Free energy of the lattice gas with at most two particles to a bond on the honeycomb lattice

The infinite honeycomb lattice has sites A and B in each cell (x,y). The bonds are A–B, A–B(−1,0), A–B(0,−1) and their translates, where a bare letter means cell 0. Each site holds n = 0 to 2 particles, and cᵢⱼ is 1 if nᵢ + nⱼ > 2 and otherwise 0. The Boltzmann weight has a factor (1 − cᵢⱼ) for each bond and 2^nᵢ for each site. Z sums these weights on a box of N sites with free boundaries. Bound p = lim (ln Z)/N, which is −βf per site.

Bounds are rounded outwards (lower ones down, upper ones up). Gaps and percentages come from the printed numbers.

Give the states 0, 1, 2 independent probabilities (1/3, 2/3, 0) on every site, which breaks no exclusion. By Gibbs–Bogoliubov, p is at least any state's entropy plus its mean log weight, here 0.63651 + (2/3) ln 2, so p ≥ 1.0986.

Order the sites by y, then x, then letter, and write the weight as a product of one factor W per site, which depends on that site and on a few earlier ones, its shield. Summing over the last site turns its W into a number R(shield), and so on backwards, so each site multiplies Z by between min R and max R. Moving a positive factor from some sites in one W to their translates in another leaves p unchanged, and can make R more even. Each site is numbered 0, and its shield 1, 2, … is the first k of its list, but always includes those before the semicolon, with which it interacts.
A: B(−1,0), B(0,−1); B(1,−1), B(2,−1), B(3,−1), B(−2,0), B(4,−1)
B: A; B(1,−1), B(−1,0), B(2,−1), B(3,−1), B(−2,0), B(4,−1)
States that break an exclusion within the shield cannot occur, and are left out.

With nothing moved, only the sites that interact with site 0 matter.
A: W = (1 − c₀₁)(1 − c₀₂) · 2^n₀, so R(00) = 1 + 2 + 4 = 7, R(01) = R(10) = R(11) = 1 + 2 = 3, and otherwise R = 1.
B: W = (1 − c₀₁) · 2^n₀, so R(0) = 1 + 2 + 4 = 7, R(1) = 1 + 2 = 3, R(2) = 1.
Hence 1 × 1 ≤ e^(2p) ≤ 7 × 7, and 0.000 ≤ p ≤ 1.946.

At k = 1, move factors from 1 of A to 0 of B; 2 of A to 0 of B and 1 of B to 0 of A.
A: W = (1 − c₀₁)(1 − c₀₂) · 2^n₀ · (8/11)^(n₁ − n₁²) · (7/6)^(n₂²) · (5/7)^(n₀²), so R(00) = 3.470, R(01) = R(11) = 2.833, R(02) = R(12) = 1.853, R(10) = 2.429, R(20) = 1.891, R(21) = 2.206, R(22) = 3.503.
B: W = (1 − c₀₁) · 2^n₀ · (11/8)^(n₀ − n₀²) · (6/7)^(n₀²) · (7/5)^(n₁²), so R(0) = 1 + 1.714 + 1.142 = 3.856, R(1) = 1.400 + 2.400 = 3.800, R(2) = 3.842.
Hence, rounding outwards, 1.852 × 3.800 ≤ e^(2p) ≤ 3.503 × 3.857, and 0.975 ≤ p ≤ 1.302.

At k = 2, move factors from 2 of B to 0 of B; 1 of A to 0 of B; 2 of A to 0 of B; 1 of B to 0 of A and 1,2 of A to 0,2 of B.
A: W = (1 − c₀₁)(1 − c₀₂) · 2^n₀ · (41/31)^(n₁² + n₂²) · (14/19)^(n₀²) · (22/31)^(n₁n₂) · (52/35)^c₁₂, so R(00) = 1 + 1.474 + 1.179 = 3.653, R(01) = R(10) = 1.323 + 1.949 = 3.272, R(02) = R(20) = 3.060, R(11) = 1.2414 + 1.8294 ≈ 3.071, R(12) = R(21) = 3.028, R(22) = 3.528.
B: W = (1 − c₀₁) · 2^n₀ · (21/19)^(n₀ − n₂) · (31/41)^(2n₀²) · (19/14)^(n₁²) · (31/22)^(n₀n₂) · (35/52)^c₀₂, so R(00) = 2.786, R(01) = 3.147, R(02) = 3.335, R(10) = 3.072, R(11) = 1.2279 + 2.1865 ≈ 3.414, R(12) = 2.987, R(20) = 3.392, R(21) = 3.069, R(22) = 2.777.
Hence, rounding outwards, 3.028 × 2.776 ≤ e^(2p) ≤ 3.653 × 3.415, and 1.064 ≤ p ≤ 1.262.

Next, arbitrary moved factors are optimized for each side separately, the lower one by a local search. The upper bound is then the Markov entropy decomposition, which replaces the entropy per site by that of a site given its shield. Gaps are relative to Δ ≈ 1.16, the midpoint of the best bounds.
k | shield states | p ≥ | p ≤ | gap/Δ | time
1 | 12 | 1.128 | 1.250 | 11% | 0.2 s
2 | 18 | 1.149 | 1.175 | 2.2% | 0.2 s
3 | 45 | 1.155 | 1.172 | 1.5% | 0.2 s
4 | 135 | 1.1596 | 1.1624 | 0.24% | 0.3 s
5 | 405 | 1.1599 | 1.1621 | 0.19% | 0.5 s
6 | 1,215 | 1.16050 | 1.16094 | 0.038% | 3 s
7 | 3,645 | 1.16055 | 1.16088 | 0.028% | 30 s

Adding B(2,−1) for A and B(2,−1) for B at k = 4 divides the gap by 6.1, while adding B(3,−1) for A and B(3,−1) for B at k = 5 removes 21% of it. The Bethe approximation, 1.1594, lies 0.099% of Δ below the best lower bound. At k = 5, the upper bound is 1.946 with nothing moved, 1.2497 with one-site factors, 1.1671 with pairs and 1.1621 with triples, as with all factors.

The local distribution that attains the k = 7 upper bound has, uncertified, ⟨nᵢ⟩ = 0.644, against 0.667 in the product state. With the weight 2^(nᵢ) changed to w^(nᵢ), the bounds on p are these.
w | product state ≥ | k = 5 ≥ | k = 5 ≤
5/4 | 0.810 | 0.87805 | 0.87873
3/2 | 0.916 | 0.9825 | 0.9837
5/3 | 0.980 | 1.0457 | 1.0473
2 | 1.098 | 1.1599 | 1.1621
5/2 | 1.252 | 1.3075 | 1.3109
3 | 1.386 | 1.4345 | 1.4388
5 | 1.716 | 1.8198 | 1.8262